A Delsarte–Yudin test of the axes through an eigenspace embedding of the Grassmann graph of 2-dimensional subspaces of GF(2)⁶ as a ground state of 1/(r² + 1) on ℝP⁶¹

N = 651 undirected axes in ℝ⁶² act as classical particles. Two at an angle θ have the distance r = sin θ. The energy E sums 1/(r² + 1) over all 211575 pairs, and E₀ is its minimum. The candidate is the axes through the vertices of the Grassmann graph of 2-dimensional subspaces of GF(2)⁶, which is distance-regular with intersection array {90, 56; 1, 9}, projected on the eigenspace 27 of its adjacency matrix and normalized.

Bounds are rounded outwards (lower ones down, upper ones up). Unlike other decimals, differences from a bound (also as percentages) use its printed value.

A vertex has 90, 560 others at graph distances 1, 2. The eigenvalue equation for the inner products t_i at distance i reads 90t₁ = 27, 1 + 33t₁ + 56t₂ = 27t₁, so they are 3/10, −1/20. Their squares sum to 21/2 over all vertices, which confirms the dimension 651/(21/2) = 62. For axes these inner products are squared.

With t = cos²θ, a pair has f(t) = 1/(2 − t). The zonal polynomials of ℝP⁶¹ are P₁ = (62t − 1)/61, P₂ = (1408t² − 128t + 1)/1281, P₃ = (20944t³ − 4488t² + 198t − 1)/16653, … Decimals are calculated from unrounded values, and then rounded.
t | partners n | f | P₁ | P₂ | P₃
1/400 | 560 | 400/799 | −169/12200 | 41/76250 | −3.1990×10⁻⁵
9/100 | 90 | 100/191 | 229/3050 | 79/114375 | −0.00025609
So E/N = ½ Σ n f = 24987500/152609. The candidate's structure factors S_k = 1 + Σ n P_k are S₁ = 0, S₂ = 2079/1525, S₃ = 0.95904, so it's a 1-design. Any configuration's S_k are sums of squares, and for h = Σ c_k P_k,
2E/N = 651c₀ − h(1) + Σ n (f − h) + Σ_(k≥1) c_k S_k.
A bound needs h ≤ f and c₁, c₂, … ≥ 0.

Interpolating f at its own 1/400, 1/400, 9/100, 9/100 gives Newton coefficients 400/799, 160000/638401, 0.13121789, 0.068700467, and h = 0.50413049 + 0.25779962 P₁ + 0.12683799 P₂ + 0.054625137 P₃. It proves E₀/N ≥ 163.6227, and misses the candidate by (c₂S₂ + c₃S₃)/2 ≈ 0.113.

With S₁ = 0 the 650 partners have the mean t = 19/1300, so Jensen's inequality suggests a tangent nearby. At t = 1/50, f = 50/99 and f′ = 2500/9801, so the tangent is h = 51050/101277 + (76250/303831) P₁. The slack f − h = (2500/9801)(t − 1/50)²/(2 − t) is nonnegative on [0, 1). Hence E₀/N ≥ (651c₀ − h(1))/2 = (651 × 51050/101277 − 7400/9801)/2, and
163.6950 ≤ E₀/N ≤ 163.7355.

These bounds differ by 0.0405, which is 38% of the 0.107 saved over random positions. Of the slack, 27.1% comes from t = 1/400 and 72.9% from t = 9/100.